Li₃He¹⁰⁺ as two crossed pairs: a lower bound from the local energy, built term by term

An electron moves around these fixed nuclei, with positions (x, y, z) in bohr:
  1: charge 2 at (0.61, 0, 0.73)
  2: charge 3 at (0.11, 0.5, −0.47)
  3: charge 3 at (0.11, −0.5, −0.47)
  4: charge 3 at (−0.39, 0, 0.73)
E is the ground-state energy. In atomic units, without the constant repulsion between the nuclei, H = −∇²/2 + V, where V is the sum over the nuclei of −(charge)/(distance from the nucleus). Write Δ for ∇².
A variational calculation with many Gaussians gives E ≈ −12.21 (computed). The task is to prove a lower bound without a basis set.

Terms that are alike share a coefficient, and are written as sums:
  Σ is over all the nuclei
  Σ_A is over nucleus 1
  Σ_B is over nuclei 2 and 3
  Σ_C is over nucleus 4
  Σ_K is over the pair (1, 4), 1.0 apart
  Σ_L is over the pair (2, 3), 1.0 apart
  Σ_M is over the pairs (1, 2) and (1, 3), 1.4 apart
  Σ_N is over the pairs (2, 4) and (3, 4), 1.4 apart
  Σ_T is over the triple (1, 2, 3)
Inside a sum, a, b and d are the electron's distances from the first, second and third nucleus. So |∇a| = 1 and Δa = 2/a, and c = ∇a·∇b is the cosine of the angle between the directions to the two nuclei. Also r² = x² + y² + z².

The local energy of φ = exp(−S) is
  W = Hφ/φ = V + ΔS/2 − |∇S|²/2.
For any state ψ, integration by parts gives ⟨ψ|H − W|ψ⟩ = ∫|∇ψ − ψ∇φ/φ|²/2 ≥ 0, so E ≥ inf W (Barta's inequality). Here S must be finite inside the region. It may have cusps, but no kink across a surface, which would add a delta function to W. W is concave in the coefficients of S, so optimizing them is a convex problem with one constraint for each configuration, and only a few constraints are active. Adding a multiple of f to S changes W at the rate Δf/2 − ∇S·∇f. It can raise the best bound by at most its coefficient times the sum of these rates, weighted by the active constraints' Lagrange multipliers. Limits are for ε → 0⁺. Where W diverges, the constraint is that its leading coefficient is not negative, and the rates are those of that coefficient. The rates use the printed coefficients. Multipliers and optimized values are only computed. The multipliers add up to 1, apart from those where W diverges, and negligible ones are left out. “Proved” means that W ≥ the bound was verified for all configurations by interval arithmetic on boxes, with 1/r as a coordinate far away, and with each pole bounded through its coefficient. Proved bounds are rounded down, and the gaps and their percentages come from the bounds and E as printed.

Start with S = α Σ_A(a) + β Σ_B(a) + γ Σ_C(a), a product of orbitals on all the nuclei. W's poles at the nuclei must not be negative, so α ≥ 2, β ≥ 3 and γ ≥ 3. But far away all the ∇a are parallel, so |∇S|² tends to at least 121, and the best bound is only −121/2. S needs each cusp only near its own nucleus.

Each new term comes from a scan of simple ones, with additive constants sized from the variational calculation. Every candidate in turn is added, with all the coefficients roughly optimized, and one is picked by how close its bound comes to the computed E, with a penalty for a long formula. The other candidates shown are sampled afterwards, favouring those that gain, but leaving out any that beat it or nearly tie. Pairs of the candidates shown are tried too, though some may be skipped. A pair is kept only if it looks clearly better than those tried that include the term picked and have no tiny coefficient. The search also tries dropping a term that it added earlier. These tries are reported only when they are adopted.

Round 1. About 360 candidates are tried for a term δf, including these:
  f = Σ_M(ln(0.5 + (a − b)²)), Δf = Σ_M(4(a − b)/(a(0.5 + (a − b)²)) − 4(a − b)/(b(0.5 + (a − b)²)) + 4(1 − c)/(0.5 + (a − b)²) + 8(a − b)²(c − 1)/(0.5 + (a − b)²)²).
  f = Σ_L(ab/(a + b)), Δf = Σ_L(2a/(b(a + b)) + 2b/(a(a + b)) + 2c/(a + b) − 2a(2 + c)/(a + b)² − 2b(2 + c)/(a + b)² + 4ab(1 + c)/(a + b)³).
  f = Σ_N((a − b)⁴), Δf = Σ_N(8(a − b)³/a − 8(a − b)³/b + 24(1 − c)(a − b)²).
  f = ln(Σ(exp(−2.5a))), for which, with m for the sum, ∇m = Σ((−2.5 exp(−2.5a))∇a), Δm = Σ((6.25 − 5/a) exp(−2.5a)) and Δf = Δm/m − |∇m|²/m².
  f = Σ_M((a − b)⁴), Δf = Σ_M(8(a − b)³/a − 8(a − b)³/b + 24(1 − c)(a − b)²).
With all the coefficients optimized again:
  f | best δ | bound
  Σ_M(ln(0.5 + (a − b)²)) | −0.84 | −29.1
  Σ_L(ab/(a + b)) | 4.9 | −34.3
  Σ_N((a − b)⁴) | −0.17 | −22.1
  ln(Σ(exp(−2.5a))) | −1.3 | −12.9
  Σ_M((a − b)⁴) | −0.18 | −24.6
Keep ln(Σ(exp(−2.5a))), so that S = α Σ_A(a) + β Σ_B(a) + γ Σ_C(a) + δ ln(Σ(exp(−2.5a))).
With δ = −1.3, γ = 0.28, β = 0.29 and α = 0.1, E ≥ −12.93 is proved, which leaves a gap of 0.72 to the computed E.
At the optimum, the active constraints are:
  (1) (0.07, 0, −0.07), 0.64 from nuclei 2 and 3: multiplier 0.48
  (2) (0.16, 0.63, −0.64), 0.22 from nucleus 2: multiplier 0.23
  (3) (0.49, 0, −0.36), 0.64 from nuclei 2 and 3: multiplier 0.15
  (4) (−0.44, 0, 0.94), 0.22 from nucleus 4: multiplier 0.14

Round 2. About 350 candidates are tried for a term ηf, including these:
  f = Σ_A(√(0.5 + a²)), Δf = Σ_A(3/√(0.5 + a²) − a²/((0.5 + a²)√(0.5 + a²))).
  f = Σ_K(1/(0.2 + ab)), Δf = Σ_K(−2a/(b(0.2 + ab)²) − 2b/(a(0.2 + ab)²) − 2c/(0.2 + ab)² + 2a²/(0.2 + ab)³ + 2b²/(0.2 + ab)³ + 4abc/(0.2 + ab)³).
  f = 1/(0.5 + r²), Δf = 8r²/(0.5 + r²)³ − 6/(0.5 + r²)².
  f = Σ_M(1/(0.5 + ab)), Δf = Σ_M(−2a/(b(0.5 + ab)²) − 2b/(a(0.5 + ab)²) − 2c/(0.5 + ab)² + 2a²/(0.5 + ab)³ + 2b²/(0.5 + ab)³ + 4abc/(0.5 + ab)³).
  f = 1/(0.2 + r²), Δf = 8r²/(0.2 + r²)³ − 6/(0.2 + r²)².
  f = ln(1.5 Σ_A(exp(−3a)) + Σ_B(exp(−3a)) + Σ_C(exp(−3a))).
With all the coefficients optimized again:
  f | rates at (1), (2), (3), (4) | weighted sum | best η | bound
  Σ_A(√(0.5 + a²)) | 1.30, −2.46, 0.801, −0.836 | 0.061 | 0.83 | −12.88
  Σ_K(1/(0.2 + ab)) | −0.79, 1.6, 0.73, 12 | 1.8 | 0.0044 | −12.89
  1/(0.5 + r²) | −12, 3.8, 1.4, 3.2 | −4.2 | −0.0074 | −12.87
  Σ_M(1/(0.5 + ab)) | −1.5, 5.2, 0.57, 2.9 | 0.97 | 0.028 | −12.87
  1/(0.2 + r²) | −66, 7.1, 6.0, 5.2 | −28 | −0.00093 | −12.88
  ln(1.5 Σ_A(exp(−3a)) + Σ_B(exp(−3a)) + Σ_C(exp(−3a))) | 0.45, −0.61, 2.3, −0.78 | 0.31 | 1.1 | −12.62
Keep ln(1.5 Σ_A(exp(−3a)) + Σ_B(exp(−3a)) + Σ_C(exp(−3a))), so that S = α Σ_A(a) + β Σ_B(a) + γ Σ_C(a) + δ ln(Σ(exp(−2.5a))) + η ln(1.5 Σ_A(exp(−3a)) + Σ_B(exp(−3a)) + Σ_C(exp(−3a))).
With η = 1.1, δ = −2.72, γ = 0.13, β = 0.2 and α = 0.06, E ≥ −12.64 is proved, which leaves a gap of 0.43.
At the optimum, the active constraints are:
  (1) (0.21, 0, 0.16), 0.70 from nucleus 1: multiplier 0.4
  (2) (0.19, 0.65, −0.6), 0.21 from nucleus 2: multiplier 0.26
  (3) (−0.26, 0.39, −0.43), 0.39 from nucleus 2: multiplier 0.23
  (4) (−0.45, 0, 0.91), 0.19 from nucleus 4: multiplier 0.06
  (5) (0.13, 0, −0.04), 0.66 from nuclei 2 and 3: multiplier 0.05

Round 3. About 340 candidates are tried for a term ζf, including these:
  f = (x³ − 3xy²)/(0.2 + r²)², Δf = −36x³/(0.2 + r²)³ + 108xy²/(0.2 + r²)³ + 24r²x³/(0.2 + r²)⁴ − 72r²xy²/(0.2 + r²)⁴.
  f = Σ_L(1/(a + b)), Δf = Σ_L(−2/(a(a + b)²) − 2/(b(a + b)²) + 4(1 + c)/(a + b)³).
  f = y²/(0.5 + r²)², Δf = 2/(0.5 + r²)² − 28y²/(0.5 + r²)³ + 24r²y²/(0.5 + r²)⁴.
  f = Σ_T(abd/(a + b + d)³).
With all the coefficients optimized again:
  f | rates at (1), (2), (3), (4), (5) | weighted sum | best ζ | bound
  (x³ − 3xy²)/(0.2 + r²)² | −7.7, 2.2, −5.2, 0.26, −3.8 | −3.9 | −0.0047 | −12.61
  Σ_L(1/(a + b)) | −0.064, 2.2, 1.0, 0.73, −0.46 | 0.80 | 0.089 | −12.58
  y²/(0.5 + r²)² | 3.1, −0.22, −0.045, 0.43, 3.7 | 1.4 | 0.023 | −12.60
  Σ_T(abd/(a + b + d)³) | −0.079, −0.014, −0.038, −0.0028, −0.099 | −0.049 | −1.9 | −12.55
Keep Σ_T(abd/(a + b + d)³), so that S = α Σ_A(a) + β Σ_B(a) + γ Σ_C(a) + δ ln(Σ(exp(−2.5a))) + η ln(1.5 Σ_A(exp(−3a)) + Σ_B(exp(−3a)) + Σ_C(exp(−3a))) + ζ Σ_T(abd/(a + b + d)³).
With ζ = −2, η = 1, δ = −2.632, γ = 0.15, β = 0.21 and α = 0.02, E ≥ −12.56 is proved, which leaves a gap of 0.35.

So far, S = 0.02 Σ_A(a) + 0.21 Σ_B(a) + 0.15 Σ_C(a) − 2.632 ln(Σ(exp(−2.5a))) + ln(1.5 Σ_A(exp(−3a)) + Σ_B(exp(−3a)) + Σ_C(exp(−3a))) − 2 Σ_T(abd/(a + b + d)³)
gives E ≥ −12.56. The gap is 2.9% of the binding energy, −E.

The search went further. Those steps are left out, as each gained little or was not proved, but they did lead to a better bound. The best one proved is E ≥ −12.44, which leaves a gap of 0.23, and comes from
  S = −0.04 Σ_A(a) − 0.204 Σ_B(a) − 0.33 Σ_C(a) − 1.72 ln(Σ(exp(−2.5a))) + 0.6 ln(1.5 Σ_A(exp(−3a)) + Σ_B(exp(−3a)) + Σ_C(exp(−3a))) − 1.2 Σ_T(abd/(a + b + d)³) − 1.1 ln(0.03 Σ_A(exp(−1.5a)) + Σ_B(exp(−1.5a)) + Σ_C(exp(−1.5a))) + 0.015 Σ_L(1/(a² + b²)) + 0.8√(0.5 + r²).